Four electrons on a sphere

Four electrons move on a continuous sphere of radius R = 1.5 bohr. In units of R and ħ²/mR², and with angular momenta l, H = Σ½lᵢ² + ΣV over six pairs, with V = 1.5/r along the chord r. E is the lowest level of symmetry ³P°.

Bounds are rounded outwards (lower ones down, upper ones up); a tiny safety margin can shift even round values. Gaps come from the printed numbers.

Shells l = 0, 1, 2, 3, … have energies 0, 1, 3, 6, … This symmetry first occurs in the configuration sp³, and has 1, 1, 2, 4, 1, 1, 4, … multiplets at kinetic energies 3, 4, 6, 7, 8, 9, 10, … So r ≤ 2 gives E ≥ 3 + 6 × 0.75 = 7.5.

In Legendre polynomials 1/r = ΣPₖ and r = 4/3 − (4/5)P₁ − (4/21)P₂ − … By exchange symmetry and angular momentum J, that state and the first of some other symmetries have these numbers of pairs.
pair | J | ⟨1/r⟩ = ⟨P₀⟩ + ⟨P₁⟩ + … | ⟨r⟩ | ³P° | ¹P° | ⁵S° | ³S°
sp, antisymmetric | 1 | 1 − 1/3 = 2/3 | 8/5 | 5/2 | 3/2 | 3 | 1
sp, symmetric | 1 | 1 + 1/3 = 4/3 | 16/15 | 1/2 | 3/2 | 0 | 2
p², antisymmetric | 1 | 1 + 0 − 1/5 = 4/5 | 48/35 | 3/2 | 3/2 | 3 | 3
p², symmetric | 0 | 1 + 0 + 2/5 = 7/5 | 44/35 | 2/3 | 2/3 | 0 | 0
p², symmetric | 2 | 1 + 0 + 1/25 = 26/25 | 232/175 | 5/6 | 5/6 | 0 | 0
For ³P°, first order is 3 + 1.5 × (1.6667 + 0.6667 + 1.2000 + 0.9333 + 0.8667), so E ≤ 11.001. Bazley's V ≥ Π(ΠV⁻¹Π)⁻¹Π, with Π projecting on this configuration, puts 1/⟨r⟩ for ⟨1/r⟩, giving 3 + 1.5 × (1.5625 + 0.4688 + 1.0938 + 0.5303 + 0.6286) ≈ 9.426, but the untouched levels start at 4, so only that much is proved.

Projecting V + c on all products under a kinetic cut leaves the others above cut − 6c. For example 1/(V + 2.4) ≈ 0.273 − 0.0700P₁ − 0.0422P₂ − 0.0282P₃ − … Against Rayleigh–Ritz there, relative to the Coulomb shift 7.34:
cut | multiplets | c | lower | upper | gap | time
7 | 4 | 0 | 7.000 | 10.689 | 50% | 30 ms
11 | 14 | 0.1 | 10.056 | 10.452 | 5.4% | 70 ms
15 | 33 | 0.7 | 10.186 | 10.363 | 2.4% | 0.16 s
19 | 69 | 1.4 | 10.215 | 10.352 | 1.9% | 0.59 s
25 | 139 | 2.4 | 10.243 | 10.340 | 1.3% | 2.4 s
At the last cut c = 0 would give 10.211. Altogether 10.243 ≤ E ≤ 10.340. In the trial state's main configurations, the projected (and trial) state has weight 0.856 (0.821) in sp³, 0.090 (0.107) in s²pd, 0.031 (0.040) in spd², 0.015 (0.020) in p³d and 0.003 (0.005) in p²df, and its pairs average P₁ ≈ −0.182 (−0.186), P₂ ≈ −0.018 (−0.023) and P₃ ≈ −0.021 (−0.027).

The same method encloses those other symmetries' lowest levels.
symmetry | first in | first order | lowest level | against E
¹P° | sp³ | 3 + 1.5 × (1.0000 + 2.0000 + 1.2000 + 0.9333 + 0.8667) ≈ 12.000 | [10.89, 11.08] | 0.550 to 0.837 above
⁵S° | sp³ | 3 + 1.5 × (2.0000 + 2.4000) ≈ 9.600 | [9.4803, 9.4880] | 0.7550 to 0.8597 below
³S° | sp³ | 3 + 1.5 × (0.6667 + 2.6667 + 2.4000) ≈ 11.600 | [10.71, 10.85] | 0.370 to 0.607 above